Four electrons on a sphere

Four electrons move on a continuous sphere of radius R = 0.2 bohr. In units of R and ħ²/mR², and with angular momenta l, H = Σ½lᵢ² + ΣV over six pairs, with V = 0.2/r along the chord r. E is the lowest level of symmetry ³Pᵉ.

Bounds are rounded outwards (lower ones down, upper ones up). Gaps come from the printed numbers.

Shells l = 0, 1, 2, 3, … have energies 0, 1, 3, 6, … This symmetry first occurs in the configuration s²p², and has 1, 1, 3, 1, 6, 3, 6, … multiplets at kinetic energies 2, 4, 5, 6, 8, 9, 10, … So r ≤ 2 gives E ≥ 2 + 6 × 0.1 = 2.6.

In Legendre polynomials 1/r = ΣPₖ and r = 4/3 − (4/5)P₁ − (4/21)P₂ − … By exchange symmetry and angular momentum J, that state and the first of some other symmetries have these numbers of pairs.
pair | J | ⟨1/r⟩ = ⟨P₀⟩ + ⟨P₁⟩ + … | ⟨r⟩ | ³Pᵉ | ¹Sᵉ | ¹Dᵉ | ³P°
s², symmetric | 0 | 1 | 4/3 | 1 | 1 | 1 | 0
sp, antisymmetric | 1 | 1 − 1/3 = 2/3 | 8/5 | 3 | 3 | 3 | 5/2
sp, symmetric | 1 | 1 + 1/3 = 4/3 | 16/15 | 1 | 1 | 1 | 1/2
p², antisymmetric | 1 | 1 + 0 − 1/5 = 4/5 | 48/35 | 1 | 0 | 0 | 3/2
p², symmetric | 0 | 1 + 0 + 2/5 = 7/5 | 44/35 | 0 | 1 | 0 | 2/3
p², symmetric | 2 | 1 + 0 + 1/25 = 26/25 | 232/175 | 0 | 0 | 1 | 5/6
For ³Pᵉ, first order is 2 + 0.2 × (1.0000 + 2.0000 + 1.3333 + 0.8000), so E ≤ 3.027. Bazley's V ≥ Π(ΠV⁻¹Π)⁻¹Π, with Π projecting on this configuration, puts 1/⟨r⟩ for ⟨1/r⟩, giving 2 + 0.2 × (0.7500 + 1.8750 + 0.9375 + 0.7292) ≈ 2.858. The untouched levels start at 4, so E ≥ 2.858.

Projecting V + c on all products under a kinetic cut leaves the others above cut − 6c. For example 1/(V + 3.6) ≈ 0.264 − 0.0120P₁ − 0.0107P₂ − 0.00968P₃ − … Against Rayleigh–Ritz there, relative to the Coulomb shift 1.01:
cut | multiplets | c | lower | upper | gap | time
5 | 2 | 0.3 | 2.934 | 3.025 | 9.0% | 10 ms
8 | 6 | 0.8 | 2.974 | 3.017 | 4.3% | 50 ms
13 | 24 | 1.6 | 2.990 | 3.014 | 2.4% | 0.19 s
18 | 60 | 2.4 | 2.996 | 3.013 | 1.7% | 0.41 s
25 | 138 | 3.6 | 2.999 | 3.013 | 1.4% | 2.4 s
At the last cut c = 0 would give 2.977. Altogether 2.999 ≤ E ≤ 3.013. In the trial state's main configurations, the projected (and trial) state has weight 0.997 (0.996) in s²p², 0.002 (0.002) in sp²d and 0.001 (0.001) in p⁴, and its pairs average P₁ ≈ −0.126 (−0.127), P₂ ≈ −0.038 (−0.039) and P₃ ≈ −0.001 (−0.001).

The same method encloses those other symmetries' lowest levels.
symmetry | first in | first order | lowest level | against E
¹Sᵉ | s²p² | 2 + 0.2 × (1.0000 + 2.0000 + 1.3333 + 1.4000) ≈ 3.147 | [3.097, 3.125] | 0.084 to 0.126 above
¹Dᵉ | s²p² | 2 + 0.2 × (1.0000 + 2.0000 + 1.3333 + 1.0400) ≈ 3.075 | [3.038, 3.058] | 0.025 to 0.059 above
³P° | sp³ | 3 + 0.2 × (1.6667 + 0.6667 + 1.2000 + 0.9333 + 0.8667) ≈ 4.067 | [4.029, 4.052] | 1.016 to 1.053 above